Bounds on the spin states of ions of spin 1/2 and 1 bridged by a radical ligand

The cluster has four orbitals and four electrons, with model parameters in eV:
- ion A: orbital d₁ at ε = −2.5; U = 4
- ligand L: orbital π at ε = −0.5; U = 3
- ion B: orbitals d₁ and d₂ at ε = −4.9; U = 4, J = 0.8
Each atom has Σ εᵢnᵢ + U Σ nᵢ↑nᵢ↓, plus Kanamori's (U − 5J/2)nᵢnⱼ − 2J Sᵢ·Sⱼ + J(c†ᵢ↑c†ᵢ↓cⱼ↓cⱼ↑ + h.c.) for each pair of its orbitals. The hopping −t Σσ (c†ᵢσ cⱼσ + h.c.) has t = 0.5 for A(d₁)–L(π) and B(d₁)–L(π); t = 0.3 for A(d₁)–B(d₁).

E(S) is this finite model's lowest energy with total spin S, measured from −11.2 eV, the rounded minimum without hopping. Which spin is lowest, and how much of the Hilbert space does a proof need?

Bounds are rounded outwards (lower ones down, upper ones up, after a tiny safety margin that can shift even round values). Unless stated otherwise, differences and percentages come from the printed numbers.

Write n(s) for an atom with n electrons and spin s. The atomic multiplets used below are
- A: 0(0) at 0; 1(1/2) at −2.5; 2(0) at −1
- L: 0(0) at 0; 1(1/2) at −0.5; 2(0) at 2
- B: 1(1/2) at −4.9; 2(1) at −8.2; 2(0) at −6.6; 3(1/2) at −6.7

Sort the states of spin S into classes by the multiplet on each atom. If a state's parts have lengths xₖ, then ⟨H⟩ ≥ Σ fₖxₖ² − 2Σ τₖₗxₖxₗ, where fₖ is class k's atomic energy and τₖₗ, for l < k, is the norm of the hopping between two classes. So this comparison matrix's lowest eigenvalue bounds E(S) from below. H also conserves the parity of the electron count in each of {A(d₁), L(π), B(d₁)} and B(d₂), so each parity sector can have its own matrix, and E(S) is at least the least of their bounds. Numerically a lowest state lies in (odd, odd) for S = 0, 1 and 2. There the matrix has eight classes for S = 0, eight classes for S = 1 and one class for S = 2.

class | A L B | f | τ to earlier rows, S = 0 | τ to earlier rows, S = 1 | τ to earlier rows, S = 2 | x² at the bound, S = 1 | true weight
1 | 1(1/2) 1(1/2) 2(1) | 0 | – | – | – | 0.792 | 0.840
2 | 1(1/2) 1(1/2) 2(0) | 1.6 | – | – | no such state | 0.006 | 0.002
3 | 1(1/2) 0(0) 3(1/2) | 2 | 0.612 to 1, 0.354 to 2 | 0.612 to 1, 0.354 to 2 | no such state | 0.072 | 0.058
4 | 2(0) 0(0) 2(1) | 2 | no such state | 0.707 to 1, 0.300 to 3 | no such state | 0.081 | 0.079
5 | 2(0) 0(0) 2(0) | 3.6 | 0.707 to 2, 0.300 to 3 | no such state | no such state | – | –
6 | 0(0) 1(1/2) 3(1/2) | 4 | 0.367 to 1, 0.212 to 2, 0.500 to 3 | 0.367 to 1, 0.212 to 2, 0.500 to 3 | no such state | 0.013 | 0.003
7 | 2(0) 1(1/2) 1(1/2) | 4.8 | 0.367 to 1, 0.212 to 2, 0.500 to 5 | 0.367 to 1, 0.212 to 2, 0.500 to 4 | no such state | 0.010 | 0.0004
8 | 0(0) 2(0) 2(1) | 5 | no such state | 0.707 to 1, 0.500 to 6 | no such state | 0.016 | 0.013
9 | 1(1/2) 2(0) 1(1/2) | 5.8 | 0.612 to 1, 0.354 to 2, 0.500 to 7 | 0.612 to 1, 0.354 to 2, 0.500 to 7, 0.300 to 8 | no such state | 0.010 | 0.005
10 | 0(0) 2(0) 2(0) | 6.6 | 0.707 to 2, 0.500 to 6, 0.300 to 9 | no such state | no such state | – | –

With their entries unrounded, the matrices' lowest eigenvalues are at least −0.348, −0.670 and −0.001. Next, keep all states below a cut in f. Alone they give an upper bound. Keeping their coupling to the rest, whose own block is replaced by floors from its comparison matrix, gives a lower bound. For S = 1 the cuts keep 2, 7 and 15 of 15 states. The last row is a verified diagonalization, and the others took 0.1 s in all.

method | E(0) | E(1) | E(2)
classes by charge alone | ≥ −0.676 | ≥ −0.742 | ≥ −0.001
classes by multiplet | ≥ −0.373 | ≥ −0.678 | ≥ −0.001
classes by multiplet and parity | ≥ −0.348 | ≥ −0.670 | ≥ −0.001
cut at 1 eV | [−0.348, 0.001] | [−0.670, 0.001] | [−0.001, 0.001]
cut at 3 eV | [−0.289, −0.177] | [−0.477, −0.343] | [−0.001, 0.001]
cut at 6 eV | [−0.287, −0.286] | [−0.462, −0.461] | [−0.001, 0.001]
all states | [−0.2861, −0.2860] | [−0.4611, −0.4610] | [−0.0001, 0.0001]

For S = 1 the multiplet bound in the sector shown misses the last row's upper end by 0.209 eV, or 45% of |E(1)|, which measures the gain from hopping. Making the true state's couplings between classes all negative accounts for 13% of the unrounded slack; that part is interference around loops of classes. The ground state is a triplet, and the singlet is 174.9 to 175.1 meV higher. Given its upper bound, the rows down to classes by multiplet already exclude the other spins shown.

With every hopping scaled, the bound by multiplet and parity and a numerical eigenvector give these brackets.

factor | E(0) | E(1) | E(2) | width/|E(1)|
0.25 | [−0.02019, −0.01925] | [−0.044, −0.030] | [−0.00001, 0.00001] | 47%
0.5 | [−0.0829, −0.0752] | [−0.176, −0.122] | [−0.00001, 0.00001] | 44%
1.5 | [−0.805, −0.612] | [−1.360, −0.943] | [−0.00001, 0.00001] | 44%
2 | [−1.419, −1.039] | [−2.153, −1.507] | [−0.00001, 0.00001] | 43%